Lowest level of a quantum-well structure with 100 meV barriers

In this cross-section the outer rectangles reach to infinity. The inner columns are 5, 5 and 4 nm wide, and the inner rows, from the top, 6, 5 and 8 nm high.

  1    2    3    4    5
  6   [7]  [8]  [9]  10
 11   12  [13] [14]  15
 16  [17] [18] [19]  20
 21   22   23  [24]  25

Brackets mark the well material, with V = 0 and effective mass m = 0.35. Elsewhere V = 100 meV and m = 0.4. Bound the lowest level E of −∇·c∇ + V in the plane, where c = (38.1/m) meV·nm², and its binding energy below the continuum of the quantum wells. Then bound the probabilities of some well-occupied rectangles.

Bounds, including those on the binding energy and probabilities, are rounded outwards (lower ones down, upper ones up). Gaps, binding energies and the probabilities' ranges come from the printed bounds.

In meV and nm, c = 108.9 in the well and 95.25 outside. Motion along any one column or row costs at least that line's one-dimensional lowest level ε.

line | well widths | ε ≥
column 1, 6, 11, 16, 21 | no well | 100
column 2, 7, 12, 17, 22 | 6 nm and 8 nm | 10.2
column 3, 8, 13, 18, 23 | 19 nm | 2.3
column 4, 9, 14, 19, 24 | unbounded | 0
column 5, 10, 15, 20, 25 | no well | 100
row 1, 2, 3, 4, 5 | no well | 100
row 6, 7, 8, 9, 10 | 14 nm | 4
row 11, 12, 13, 14, 15 | 9 nm | 8.4
row 16, 17, 18, 19, 20 | 14 nm | 4
row 21, 22, 23, 24, 25 | 4 nm | 26.9

The outermost lines put the continuum's edge between 26.9420 and 26.9421. With ε as the potential along the other axis, and the smaller c throughout, the adiabatic bound is E ≥ 6.8 by columns and 7.5 by rows. Hard walls around a 9×19 nm rectangle give E ≤ 108.9×442π²/29241 ≤ 16.3, already a bound state.

Hersch's method gives each shared border its own number p, and adds p∫ψ² over that border to the energy on one side and −p∫ψ² on the other, which changes nothing in total. Each rectangle then separates into intervals with these Robin coefficients at their ends (c∂ψ/∂n + pψ = 0), and E is at least the lowest rectangle's level. The table gives each interval's two coefficients and its ground state, with rounded constants and coordinates measured within the rectangle, and adds up the exact levels, each rounded down.

rectangle | x ends: ground state | y ends: ground state | level ≥
1 | (open, −70.9): exp(0.744x) | (−60.4, open): exp(−0.634y) | 100 − 52.8 − 38.4 = 8.8
2 | (70.9, −8.6): sin(0.172x + 0.23) | (−94.6, open): exp(−0.993y) | 100 + 2.8 − 94.0 = 8.8
3 | (8.6, 7.5): cos(0.178x − 0.47) | (−94.7, open): exp(−0.994y) | 100 + 3.0 − 94.2 = 8.8
4 | (−7.5, 64.1): sin(0.228(4−x) + 0.33) | (−95.6, open): exp(−1.00y) | 100 + 4.9 − 96.0 = 8.9
5 | (−64.1, open): exp(−0.673x) | (−67.6, open): exp(−0.710y) | 100 − 43.2 − 48.0 = 8.8
6 | (open, −99.6): exp(1.05x) | (83.7, 60.4): sin(0.369y + 0.40) | 100 − 104.2 + 12.9 = 8.7
7 | (99.6, −25.8): sinh(0.199x + 0.22) | (47, 94.6): sin(0.347(6−y) + 0.38) | −4.3 + 13.1 = 8.8
8 | (25.8, 7.2): cos(0.222x − 0.82) | (−6, 94.7): sin(0.178(6−y) + 0.20) | 5.3 + 3.4 = 8.7
9 | (−7.2, 93.8): sin(0.257(4−x) + 0.29) | (−11.2, 95.6): sin(0.122(6−y) + 0.14) | 7.2 + 1.6 = 8.8
10 | (−93.8, open): exp(−0.985x) | (−9.7, 67.6): sin(0.113(6−y) + 0.16) | 100 − 92.4 + 1.2 = 8.8
11 | (open, −33.6): exp(0.353x) | (−85.9, −83.7): cosh(0.912(5−y) − 2.0) | 100 − 11.9 − 79.3 = 8.8
12 | (33.6, −74.5): cosh(0.782x + 0.49) | (−52.4, −47): cosh(0.587(5−y) − 1.2) | 100 − 58.4 − 32.9 = 8.7
13 | (74.5, 8.6): sin(0.288x + 0.40) | (−5.6, 6): sinh(0.0457(5−y) + 1.2) | 9.0 − 0.3 = 8.7
14 | (−8.6, 94.2): sin(0.246(4−x) + 0.28) | (1.5, 11.2): cos(0.144y − 0.096) | 6.5 + 2.2 = 8.7
15 | (−94.2, open): exp(−0.989x) | (1.8, 9.7): cos(0.147y − 0.13) | 100 − 93.2 + 2.0 = 8.8
16 | (open, −97.4): exp(1.02x) | (59.7, 85.9): sin(0.297(8−y) + 0.32) | 100 − 99.6 + 8.4 = 8.8
17 | (97.4, −18.1): sinh(0.0373x + 0.042) | (97.6, 52.4): sin(0.287y + 0.31) | −0.2 + 8.9 = 8.7
18 | (18.1, 8): cos(0.205x − 0.68) | (85.2, 5.6): sin(0.197y + 0.25) | 4.5 + 4.2 = 8.7
19 | (−8, 93.8): sin(0.251(4−x) + 0.28) | (35.5, −1.5): sin(0.135y + 0.39) | 6.8 + 1.9 = 8.7
20 | (−93.8, open): exp(−0.985x) | (22.5, −1.8): sin(0.118y + 0.46) | 100 − 92.4 + 1.3 = 8.9
21 | (open, −71.5): exp(0.751x) | (open, −59.7): exp(0.627y) | 100 − 53.7 − 37.5 = 8.8
22 | (71.5, 10.6): sin(0.306x + 0.39) | (open, −97.6): exp(1.02y) | 100 + 8.9 − 100.1 = 8.8
23 | (−10.6, −35.2): cosh(0.396x − 0.29) | (open, −85.2): exp(0.894y) | 100 − 15.0 − 76.3 = 8.7
24 | (35.2, 90.4): sin(0.433(4−x) + 0.48) | (open, −35.5): exp(0.326y) | 20.4 − 11.6 = 8.8
25 | (−90.4, open): exp(−0.949x) | (open, −22.5): exp(0.236y) | 100 − 85.8 − 5.4 = 8.8

Hence E ≥ 8.7, set by rectangles 6, 8, 12, 13, 14, 17, 18, 19 and 23. Subdividing tightens this. Each row below uses the optimal p on its grid for the lower bound, and Rayleigh–Ritz with piecewise biquadratic functions for the upper one. Those end in exponential tails.

parts per inner side | per open side | numbers p | lower | upper | gap/binding | time
1 | 1 | 40 | 8.813 | 9.264 | 2.5% | 7 ms
2 | 2 | 180 | 8.928 | 9.081 | 0.85% | 20 ms
4 | 4 | 760 | 9.010 | 9.052 | 0.23% | 60 ms
8 | 8 | 3120 | 9.036 | 9.048 | 0.067% | 0.3 s
16 | 17 | 13284 | 9.0443 | 9.0470 | 0.015% | 2.8 s

It binds by 17.8950 to 17.8978 meV (the table divides by the first), where the adiabatic bound allows 19.5 and the certificate 18.3.

Add a potential ±v where the ground state has probability P. As a trial state it gives E(±v) ≤ E ± vP, so with E ≤ 9.0470, Hersch's lower bounds on E(+v) and E(−v) confine P.

place | v | E(+v) ≥ | E(−v) ≥ | proved range of P | best trial state
18 | 0.5 | 9.1818 | 8.8852 | 26.9% to 32.4% | 29.7%
13 | 1 | 9.2355 | 8.8273 | 18.8% to 22.0% | 20.4%
19 | 1 | 9.1659 | 8.8981 | 11.8% to 14.9% | 13.4%
14 | 1 | 9.1497 | 8.9177 | 10.2% to 13.0% | 11.6%
the barrier | 5 | 9.1219 | 8.9466 | 1.4% to 2.1% | 1.8%